The size of the ground state of an algebraic well, from energies alone

In the continuum in three dimensions, H = −∇² + V(r) (ħ = 1, mass ½), with V(r) = −100/(1 + r)⁴. Without its wavefunction, bound the ground state's kinetic energy ⟨T⟩, ⟨r²⟩, ⟨1/r⟩, the density at the origin, and the polarizability α, defined by the second-order shift −½αF² under a potential Fz. Each gap is relative to the middle of its interval.

Bounds are rounded outwards (lower ones down, upper ones up), and the least transition energy Δ is rounded down. Gaps and other percentages come from the printed numbers.

Validated node counts give −19.05224 < E < −19.05223 for the ground state, and put the lowest p level above −3.69505. So every dipole transition costs at least Δ = 15.3571. The Thomas–Reiche–Kuhn sum Σ(Eₙ − E)|⟨n|z|0⟩|² = 1 then gives ⟨r²⟩ ≤ 3/Δ ≤ 0.19535 and ⟨T⟩ ≥ 3Δ/4 ≥ 11.517 (Bertlmann–Martin).

For any f, the ground-state energy E(δ) of H + δf is concave in δ, with slope ⟨f⟩ at 0. So ⟨f⟩ lies between (E(δ) − E)/δ and (E − E(−δ))/δ, which need only lower bounds on E(±δ) and the upper bound on E. A numerical wavefunction was used to choose the size of δ, but any δ gives valid bounds.

For f = T, which changes the mass:
δ | E(δ) above | lower | E(−δ) above | upper | gap
0.1 | −17.711 | 13.4 | −20.559 | 15.1 | 12%
0.02 | −18.77172 | 14.02 | −19.33929 | 14.36 | 2.4%
0.004 | −18.99562 | 14.152 | −19.10912 | 14.223 | 0.50%

For f = r², H − δf is unbounded below, which gives no upper bound:
δ | E(δ) above | lower
10 | −17.4410 | 0.161
2 | −18.70925 | 0.1714
0.4 | −18.98256 | 0.17417

For f = 1/r:
δ | E(δ) above | lower | E(−δ) above | upper | gap
0.5 | −17.2416 | 3.62 | −20.9332 | 3.77 | 4.1%
0.1 | −18.68452 | 3.677 | −19.42276 | 3.706 | 0.79%
0.02 | −18.97847 | 3.6880 | −19.12612 | 3.6945 | 0.18%

For f = V′ = 400/(1 + r)⁵:
δ | E(δ) above | lower | E(−δ) above | upper | gap
0.01 | −18.0180 | 103.4 | −20.1094 | 105.8 | 2.3%
0.002 | −18.84353 | 104.35 | −19.26186 | 104.82 | 0.45%
0.0004 | −19.01042 | 104.52 | −19.09409 | 104.65 | 0.12%

From ⟨T⟩ ≤ 14.223, Heisenberg's inequality gives ⟨r²⟩ ≥ 2.25/⟨T⟩ ≥ 0.15819, and its Coulomb version gives ⟨1/r⟩ ≤ √⟨T⟩ ≤ 3.7714. The first is exact for a Gaussian and the second for an exponential. At the uncertified true values, ⟨T⟩ ≈ 14.187, ⟨r²⟩ ≈ 0.17491 and ⟨1/r⟩ ≈ 3.6912, these two inequalities miss by 9.3% and 2.0%, while the sum rule misses ⟨r²⟩ by 12% and ⟨T⟩ by 19%.

Altogether 0.17417 ≤ ⟨r²⟩ ≤ 0.19535. Since α = 2Σ|⟨n|z|0⟩|²/(Eₙ − E), Cauchy–Schwarz with the sum rule gives α ≥ ⟨r²⟩²/4.5 ≥ 0.0067 (Kirkwood), and replacing each denominator by Δ gives α ≤ 2⟨r²⟩/(3Δ) ≤ 0.0085. By Schwinger's identity, |ψ(0)|² = ⟨V′⟩/(4π) is between 8.317 and 8.328.

The same steps for other parameters, each with its own small δ:
- V = −25/(1 + r)⁴ has Δ = 0.81135 and 0.6085 ≤ ⟨T⟩ ≤ 1.822, so 1.234 ≤ ⟨r²⟩ ≤ 3.698, which miss the uncertified 1.7160 by 28% and 116%. Concavity gives ⟨r²⟩ ≥ 1.706, so 0.646 ≤ α ≤ 3.04.
- V = −400/(1 + r)⁴ has Δ = 70.524 and 52.89 ≤ ⟨T⟩ ≤ 57.63, so 0.03904 ≤ ⟨r²⟩ ≤ 0.04254, which miss the uncertified 0.040967 by 4.7% and 3.8%. Concavity gives ⟨r²⟩ ≥ 0.04084, so 0.000370 ≤ α ≤ 0.000403.